Cutting terrylene into fragments: lower bounds in the Hubbard model

The molecule is C₃₀H₁₆, with the SMILES c1cc2cccc3c4ccc5c6cccc7cccc(c8ccc(c(c1)c23)c4c85)c76. Its 30 carbons, numbered in that order, have one π orbital each, and the 37 bonds are 1–2–…–26, 28–29, 1–26, 3–27, 7–27, 8–28, 11–29, 12–30, 16–30, 20–30, 21–29, 24–28 and 25–27. The Hamiltonian is H = −t Σ hᵢⱼ + U Σ nᵢ↑nᵢ↓, where hᵢⱼ = Σσ (c†ᵢσ cⱼσ + h.c.) hops along a bond. Here t = 1 and U = 2, so energies are in units of t.

We bound E₀, the lowest energy of this finite lattice model with 30 π electrons, using interacting pieces of at most six atoms.

Bounds are rounded outwards (lower ones down, upper ones up), unless marked “about”. Gaps and percentages come from the printed numbers.

From above, the best determinant found, which breaks spin symmetry with |n↑ − n↓| up to 0.17, gives −27.844 and a matrix-product state of bond dimension 300 gives E₀ ≤ −29.648, with a hopping energy of −40.9. For a lower bound, put xᵢ = nᵢ − 1 and qᵢ = xᵢ²/2. Since Σxᵢ = 0, the on-site terms equal 2Σqᵢ. If H is cut into pieces, E₀ is at least the sum of their lowest eigenvalues, each taken over all electron numbers N and spins S (Anderson's bound).

Start with the hexagons. Each term is shared equally among those of the eight pieces that contain it. Like pieces share a row.

piece | how many | N, S | energy ≥
−(h₁₂ + h₁,₂₆ + h₂₃ + h₂₅,₂₆) − (1/2)(h₃,₂₇ + h₂₅,₂₇) + 2(q₁ + q₂ + q₂₆) + q₃ + q₂₅ + (2/3)q₂₇ | 4 | 6, 0 | −4.7841
−(h₇₈ + h₂₄,₂₅) − (1/2)(h₇,₂₇ + h₈,₂₈ + h₂₄,₂₈ + h₂₅,₂₇) + q₇ + q₈ + q₂₄ + q₂₅ + (2/3)(q₂₇ + q₂₈) | 2 | 6, 0 | −4.2571
−(h₈₉ + h₉,₁₀ + h₁₀,₁₁) − (1/2)(h₈,₂₈ + h₁₁,₂₉ + h₂₈,₂₉) + q₈ + q₁₁ + 2(q₉ + q₁₀) + (2/3)(q₂₈ + q₂₉) | 2 | 6, 0 | −4.4344

So E₀ ≥ −4×4.7841 − 2×4.2571 − 2×4.4344 = −36.5194. The pieces' ground states disagree: ⟨h₇,₂₇⟩ is 1.11 in {7, 8, 24, 25, 27, 28} but 1.23 in {3, 4, 5, 6, 7, 27} (the symmetry-averaged trial state has 1.01), and ⟨q₈⟩ is 0.196 in {8, 9, 10, 11, 28, 29} but 0.207 in {7, 8, 24, 25, 27, 28} (the trial state has 0.194). Moving a little of a term to the piece where it contributes the higher energy raises the sum.

The next table tunes the shares, then adds a free-electron piece that spans the whole graph (its minimum is −Σ|one-electron levels|), and then lets overlapping pieces trade terms Sᵢ·Sⱼ, xᵢxⱼ and longer hops that cancel in the sum.

pieces | how many | atoms in each | equal | tuned | free piece | trades | gap/hopping energy | seconds
bonds | 37 | 2 | −60.55 | −60.51 | −39.47 | −39.47 | 24% | 1.0
stars (an atom and its neighbours) | 30 | 3–4 | −36.82 | −34.01 | −33.76 | −33.60 | 9.7% | 1.9
connected triples | 58 | 3 | −41.50 | −39.47 | −35.41 | −35.33 | 14% | 2.9
hexagons | 8 | 6 | −36.52 | −36.47 | −33.65 | −33.51 | 9.4% | 5.0
connected sets of four | 108 | 4 | −42.14 | −33.55 | −33.34 | −32.41 | 6.8% | 14
bonds with all their neighbours | 37 | 4–6 | −37.04 | −33.25 | −33.02 | −31.24 | 3.9% | 34

For the bonds with all their neighbours, the three steps remove 51%, 3% and 24% of the equal shares' gap. The connected sets of four end above the hexagons, although the latter have up to six atoms. Without the free piece, the tuned bonds do worse than simply dropping U, which gives about −42.84.

Here is a whole certificate on the bonds with all their neighbours, with the shares from the column “free piece” rounded. Eight pieces are left with no terms. Copies are images under the symmetries of H. A piece's slack is its mean in the symmetry-averaged trial state less its bound.

piece | copies | N, S | energy ≥ | slack
−0.05h₁₂ − 0.35(h₂₃ + h₃₄) − 0.25h₃,₂₇ − 0.1q₁ + 0.6q₂ + 1.1q₃ + 0.1q₄ + 0.05q₂₇ | 4 | 4, 1 or 6, 1 | −0.838 | 0.112
−0.35h₁₂ − 0.25h₁,₂₆ − 0.1h₂₃ + 0.8q₁ + 0.75q₂ − 0.1q₃ + 0.35q₂₆ | 4 | 4, 0 | −0.619 | 0.070
−0.5h₁₂ − 0.6h₁,₂₆ − 0.15h₂₅,₂₆ + 1.35q₁ + 0.55q₂ − 0.15q₂₅ + 1.1q₂₆ | 4 | 4, 0 | −1.167 | 0.113
−0.1(h₂₄,₂₅ + h₂₅,₂₇) − 0.15h₂₅,₂₆ − 0.05q₁ + 0.55q₂₅ + 0.25q₂₆ | 4 | tie, 3 to 7 electrons | −0.288 | 0.065
−0.1(h₃,₂₇ + h₂₅,₂₇) − 0.45h₆₇ − 0.3h₇₈ − 0.5h₇,₂₇ + 0.3q₆ + 1.65q₇ − 0.05q₈ + 0.95q₂₇ | 4 | tie, 5 to 7 electrons | −1.104 | 0.153
−0.2h₇₈ − 0.6h₈₉ − 0.25h₈,₂₈ − 0.35h₉,₁₀ − 0.05q₇ + 1.45q₈ + 1.55q₉ + 0.35q₁₀ + 0.1q₂₈ | 4 | 4, 0 or 6, 0 | −1.106 | 0.176
−0.1(h₇₈ + h₈₉ + h₂₄,₂₈ + h₂₈,₂₉) − 0.2h₈,₂₈ + 0.6(q₈ + q₂₈) + 0.1q₉ | 4 | tie, 5 to 7 electrons | −0.433 | 0.079
−0.1(h₈,₂₈ + h₁₁,₂₉ + h₂₁,₂₉ + h₂₄,₂₈) − 0.2h₂₈,₂₉ + 0.6(q₂₈ + q₂₉) | 1 | tie, 4 to 8 electrons | −0.447 | 0.073
−0.1(h₁₂ + h₄₅ + h₁₄,₁₅ + h₁₇,₁₈) − 0.15(h₁,₂₆ + h₅₆ + h₁₃,₁₄ + h₁₈,₁₉) − 0.2(h₂₃ + h₃₄ + h₁₅,₁₆ + h₁₆,₁₇) − 0.3(h₃,₂₇ + h₇₈ + h₇,₂₇ + h₈₉ + h₉,₁₀ + h₁₀,₁₁ + h₁₁,₁₂ + h₁₂,₃₀ + h₁₆,₃₀ + h₂₀,₂₁ + h₂₀,₃₀ + h₂₁,₂₂ + h₂₂,₂₃ + h₂₃,₂₄ + h₂₄,₂₅ + h₂₅,₂₇) − 0.25(h₆₇ + h₁₂,₁₃ + h₁₉,₂₀ + h₂₅,₂₆) − 0.35(h₈,₂₈ + h₁₁,₂₉ + h₂₁,₂₉ + h₂₄,₂₈) − 0.4h₂₈,₂₉ | 1 | free | −10.602 | 0.473

So E₀ ≥ −4×0.838 − 4×0.619 − 4×1.167 − 4×0.288 − 4×1.104 − 4×1.106 − 4×0.433 − 0.447 − 10.602 = −33.269. The slacks of all copies add up to 3.618, which is this certificate's gap up to rounding, and 19% of that lies in the piece on {7, 8, 9, 10, 28} and its images. The best entry in the table of all the cuts gives −31.24 ≤ E₀ ≤ −29.648.